A static Holstein distortion of the Hubbard model on the trimerized chain at n = 1

Spin-½ electrons move on an infinite one-dimensional lattice with sites A, B and C in each cell. Each cell's bonds, with the far end's cell offset in brackets, are of two types:
  α (in trimers): A–B, B–C, with t = 1
  β (between trimers): C–A(1), with t = 0.5
Each site has two bonds.

  H = −Σ_bonds t T_ij + Σ_sites (U/2) q_i²,

with T_ij = Σ_σ (c†_iσ c_jσ + h.c.) and q_i = n_i − 1. Here U = 2. There is n = 1 electron per site, and e is the ground-state energy per site. A static distortion adds u n_i to H on A, and subtracts it on C, at an elastic cost Ku² per site, with |u| ≤ 4. For which K does the minimum of Φ = e(u) + Ku² provably lie at u ≠ 0, and where?

Bounds on e, Φ and |u| are rounded outwards (lower ones down, upper ones up), and the limits on K down. Gaps come from the printed numbers.

Lower bounds come from Anderson's argument. In a symmetry-averaged state equivalent terms have equal means, so one cell of H − μ Σ q_i has the same mean as any cluster operator h with the same total coefficient for each type of term. That mean is at least the lowest level of h over all particle numbers. The equivalent sites are A ~ C. At u ≠ 0 only the symmetries that keep the distortion count, so some types split. The coefficients are optimized on the sites A0 B0 C0 A1, and then on A0 B0 C0 A1 B1 C1 A2, there with T_ij and S_i·S_j allowed on further pairs (S_i the spin at i), in 2 s a point. Sites are named by position, so B1 is site B of cell 1. Upper bounds are from matrix-product states of bond dimension up to 56. The gap between the two is given relative to the energy 0.6762 that the undistorted trial state gains over uncorrelated sites, filled at random so as to minimize just the on-site terms. At u = 0 these have energy 0.

At u = 0, with sites numbered from 1 as listed, the coefficients on four sites round to
  h = −0.75 T_12 − 1.25 T_23 − 0.5 T_34 + 0.46 q_1² + 1.57 q_3² − 0.03 q_4² + q_2².
With 0, 1, 2, … electrons the lowest levels are about 3.00, 0.28, −1.62, −2.09, −2.286, −2.09, −1.62, 0.28, 3.00. The proved minimum gives e ≥ −2.2856/3 ≥ −0.7619.

At u = 2, the coefficients on four sites, at μ = −0.11, round to
  h = −T_12 − T_23 − 0.5 T_34 + 0.7 q_1² + 0.3 q_4² + q_2² + q_3² + 1.63 q_1 + 0.48 q_4 − 1.89 q_3 + 0.11 q_2.
The levels are about 2.67, −0.73, −3.04, −3.409, −3.409, −2.85, −1.91, 0.37, 3.33. The proved minimum gives e ≥ −3.4095/3 = −1.1365.

The table's other lower bounds, including all those on 7 sites, come from separate certificates that are not shown. Unless stated otherwise, what follows uses the better lower bound in each row.
u | lower bound, 4 sites | lower bound, 7 sites | upper bound | gap
0 | −0.7619 | −0.6941 | −0.6762 | 2.6%
0.25 | −0.7900 | −0.7000 | – | –
0.5 | −0.7974 | −0.7168 | −0.6976 | 2.8%
1 | −0.8507 | −0.7875 | −0.7668 | 3.1%
1.5 | −0.9631 | −0.9131 | −0.8933 | 2.9%
2 | −1.1365 | −1.0953 | −1.0803 | 2.2%
2.5 | −1.3631 | −1.3286 | −1.3203 | 1.2%
3 | −1.6270 | −1.5986 | −1.5946 | 0.59%
4 | −2.2134 | −2.1933 | – | –

The lattice distorts if some trial state has Φ below the lower bound at u = 0:
  u = 0.5: (−0.6941 + 0.6976)/0.5² proves it for K < 0.014
  u = 1: (−0.6941 + 0.7668)/1² proves it for K < 0.072
  u = 1.5: (−0.6941 + 0.8933)/1.5² proves it for K < 0.088
  u = 2: (−0.6941 + 1.0803)/2² proves it for K < 0.096
  u = 2.5: (−0.6941 + 1.3203)/2.5² proves it for K < 0.100
  u = 3: (−0.6941 + 1.5946)/3² proves it for K < 0.100
So u ≠ 0 for every K < 0.100. The bound from four sites would reach K < 0.092. If the trial energy at u = 0 were exact, the limit would be 0.103.

A symmetry reverses u, and e is concave in u since H is linear in it. So between grid points e lies above the chords of the lower bounds. At K = 0.08 the best trial state has Φ ≤ −1.5946 + 0.08 × 3² ≤ −0.8746.
range of u | slope of the chord | Φ is at least | verdict
0 to 0.25 | −0.0236 | −0.6959 | excluded
0.25 to 0.5 | −0.0672 | −0.6974 | excluded
0.5 to 1 | −0.1414 | −0.7086 | excluded
1 to 1.5 | −0.2512 | −0.7331 | excluded
1.5 to 2 | −0.3644 | −0.7753 | excluded
2 to 2.5 | −0.4666 | −0.8286 | excluded
2.5 to 3 | −0.54 | −0.8786 | possible
3 to 4 | −0.5947 | −0.9198 | possible
Solving for the crossings, and rounding outwards, leaves 2.93 ≤ |u| ≤ 4.

At K = 0.055, u = 3 gives Φ ≤ −1.0996, which leaves 2.98 ≤ |u| ≤ 4. At K = 0.2, u = 0 gives Φ ≤ −0.6762, which leaves |u| ≤ 0.42. At K = 0.5, u = 0 gives Φ ≤ −0.6762, which leaves |u| ≤ 0.22.